Moment hierarchy for the spin-3/2 Heisenberg model on the stacked honeycomb lattice, J = (1, 1)

Spins 3/2 sit on the infinite stacked honeycomb lattice (identical layers directly above each other). Its 3D cell has two sites (A1, A2), and A2(−1,0,0) is A2 shifted by (−1,0,0) cells. Each cell's five bonds form two symmetry classes:
class 1, J₁ = 1: A1–A2, A1–A2(−1,0,0), A1–A2(0,−1,0) (in a layer, making sheets)
class 2, J₂ = 1: A1–A1(0,0,1), A2–A2(0,0,1) (between layers, making chains)
H = Σ J Sᵢ·Sⱼ counts each bond once, with ħ = 1. Bound the ground-state energy per site, e.

Bounds and proved ranges are rounded outwards (lower ends down, upper ends up), and a tiny safety margin can shift even round values. Gaps and percentages come from the printed numbers.

Let c₁, c₂ be the means of ⟨S·S⟩ over each class. Then e = 1.5 c₁ + c₂. Squares give a first bound. Their four-spin terms cancel by S×S = iS, and an unbonded pair is given its extreme S·S.
Let S be A1's spin, and L₁ the sum over A2, A2(−1,0,0), A2(0,−1,0) and L₂ the sum over A1(0,0,1), A1(0,0,−1). For U = −8.5 S − 1.5 L₁ − 1.5 L₂ + iS×(L₁ + L₂) and V = 12.8 + S·(L₁ + L₂),
  0 ≤ U†·U + V² = 434.7775 + 64.1 S·L₁ + 64.1 S·L₂ + 6L₁² + 12L₁·L₂ + 6L₂².
On average S·L₁ = 3c₁, S·L₂ = 2c₂, L₁² ≤ 24.75, L₁·L₂ ≤ 13.5 and L₂² ≤ 12, so 192.3 c₁ + 128.2 c₂ ≥ −817.2775.
Multiplying by 0.0078 gives e ≥ −6.37477 + R, with the remainder R = 0.00006 c₁ + 0.00004 c₂. Since c₁ ≥ −15/4 and c₂ ≥ −15/4, R ≥ −0.00038. So e ≥ −6.3752.

Any state bounds e from above. These repeat a unit along the given cell vectors, perhaps with commuting or disjoint gates on top, so that interval arithmetic can evaluate them on the infinite lattice.
optimized unit | repeated by | e ≤
four unentangled spins | (1,0,0) (0,1,0) (0,0,2) | −5.625 + 10⁻⁶
four spins with 10 commuting gates exp(−iθSᶻSᶻ), one a bond, in local axes | (1,0,0) (0,1,0) (0,0,2) | −6.0122
one 8-site cluster | (1,0,0) (0,1,0) (0,0,4) | −5.8341
one 8-site cluster joined by four 2-site gates | (1,0,0) (1,−2,0) (0,0,2) | −5.9239

The matrix ⟨P†Q⟩ over any list of operators is positive semidefinite in every state. A ground state averaged over symmetries keeps its energy, so entries can be equated under translations and 24 point operations, and many vanish or coincide by spin symmetries and time reversal. Optimizing over the remaining entries, or moments, is a semidefinite program, whose dual certificate is verified in interval arithmetic. The list is centred on A1, with 1 included, and reach is the sum of an operator's sites' distances from the centre, in bonds. For example, with A1, A2, A1(0,0,1) as sites 0 to 2, the matrix's real part, summed over components, includes
P \ Q | S₀ | S₁ | S₂ | iS₀×S₁ | iS₀×S₂
S₀ | 15/4 | c₁ | c₂ | −c₁ | −c₂
S₁ | c₁ | 15/4 | ⟨S₁·S₂⟩ | c₁ | 0
S₂ | c₂ | ⟨S₁·S₂⟩ | 15/4 | 0 | c₂
iS₀×S₁ | −c₁ | c₁ | 0 | 225/16 − c₁ − ⟨(S₀·S₁)²⟩ | (15/4)⟨S₁·S₂⟩ − Re⟨(S₀·S₁)(S₀·S₂)⟩
iS₀×S₂ | −c₂ | 0 | c₂ | (15/4)⟨S₁·S₂⟩ − Re⟨(S₀·S₁)(S₀·S₂)⟩ | 225/16 − c₂ − ⟨(S₀·S₂)²⟩

rung | operators added (how many) | moments | e ≥ | relative gap to −6.0122 | uncertified c₁, c₂ | seconds
1 | Sᵢ to reach 1 (6) | 5 | −9.3751 | 56% | −3.75, −3.75 | <0.1
2 | Sᵢ to reach 4 (99) | 74 | −9.3751 | 56% | −3.75, −3.75 | 0.1
3 | Sᵢ·Sⱼ on bonds to reach 7 (170) | 272 | −9.3751 | 56% | −3.75, −3.75 | 0.5
4 | Sᵢ×Sⱼ on bonds to reach 5 (75) | 437 | −6.1988 | 3.1% | −2.48, −2.48 | 2
5 | rank-2 SᵢSⱼ on bonds to reach 5 (75) | 437 | −6.1988 | 3.1% | −2.48, −2.48 | 2
6 | products of spins two steps apart to reach 2 (72) | 856 | −6.1370 | 2.1% | −2.45, −2.46 | 3
7 | three-spin products to reach 2 (40) | 1068 | −6.1251 | 1.9% | −2.45, −2.46 | 3
8 | Sᵢ to reach 5 (176); Sᵢ·Sⱼ on bonds to reach 9 (325); Sᵢ×Sⱼ on bonds to reach 7 (170); rank-2 SᵢSⱼ on bonds to reach 9 (325); three-spin products to reach 4 (144) | 3327 | −6.1045 | 1.5% | −2.44, −2.45 | 56
Rank 2 is the symmetric traceless part of the tensor product, and pairs two steps apart get all three products. Three-spin products live on connected triples, as Sᵢ(Sⱼ·Sₖ) and Sᵢ·(Sⱼ×Sₖ). The levels of a two-arm star require 2c₂ ≥ −6, but rungs 1, 2 and 3 have −7.50, −7.50 and −7.50. Rung 4 has −4.96. Here and below, a list inherits the bound of any list that it contains, where that is higher than its own solve gave.

Starting from rung 7's −6.1251, each group of operators is either dropped or extended by one shell, and the extensions' gains were used to choose rung 8:
operators | e ≥ if dropped | next reach (how many) | moments | e ≥ if extended
Sᵢ | −6.2579 | 5 (176) | 1353 | −6.1176
Sᵢ·Sⱼ on bonds | −6.1458 | 9 (325) | 1393 | −6.1250
Sᵢ×Sⱼ on bonds | −6.2170 | 7 (170) | 1479 | −6.1121
rank-2 SᵢSⱼ on bonds | −6.1251 | 7 (170) | 1479 | −6.1251
products of spins two steps apart | −6.1385 | 4 (321) | 1970 | −6.1218
three-spin products | −6.1370 | 3 (120) | 1431 | −6.1173
Dropping Sᵢ costs most, 0.1328 or 118% of that rung's gap. Of the extensions that were run, that of Sᵢ×Sⱼ on bonds gains most, 0.013 or 12% of that rung's gap.

Rung 8 raises the −6.3752 worked out above to −6.1045, with a separate certificate that isn't printed. So −6.1045 ≤ e ≤ −6.0122, which is 0.3872 to 0.4795 below the unentangled state's −5.625. Quantum Monte Carlo on 864 sites at temperature 1/20 gives an uncertified −6.0792 ± 0.0010, 27% of the way from the lower bound to the upper. Minimizing and maximizing a mean under rung 7 and e ≤ −6.0122 bounds it too.
symmetry-averaged mean | rung 8, uncertified | best trial state | proved range
c₁ | −2.437 | −2.405 | −2.559 to −2.242
c₂ | −2.449 | −2.405 | −2.648 to −2.174
S·S on A1–A2(0,0,1) (2 steps) | 2.125 | not run | 1.927 to 2.229
S·S on A1–A1(1,0,0) (2 steps) | 2.076 | not run | 1.774 to 2.223
S·S on A1–A2(1,−1,0) (3 steps) | −2.055 | not run | −2.376 to −1.577
S·S on A1–A1(1,0,1) (3 steps) | −2.064 | not run | −2.274 to −1.734
S·S on A1–A2(1,−1,1) (4 steps) | 2.035 | not run | not run

At other values of J₂, rung 7 and a state with commuting gates, its repeating unit and angles chosen afresh for each row, give these bounds, beside the rung's uncertified means:
J₂ | e ≥ | e ≤ | relative gap | c₁ | c₂ | S·S on A1–A2(0,0,1)
0.25 | −4.3836 | −4.2889 | 2.2% | −2.57 | −2.11 | 2.00
0.5 | −4.9347 | −4.8415 | 1.9% | −2.53 | −2.28 | 2.09
0.75 | −5.5192 | −5.4181 | 1.9% | −2.49 | −2.39 | 2.12
1.25 | −6.7462 | −6.6193 | 1.9% | −2.41 | −2.51 | 2.13
1.5 | −7.3788 | −7.2362 | 2.0% | −2.37 | −2.55 | 2.12
2 | −8.6693 | −8.4910 | 2.1% | −2.30 | −2.61 | 2.10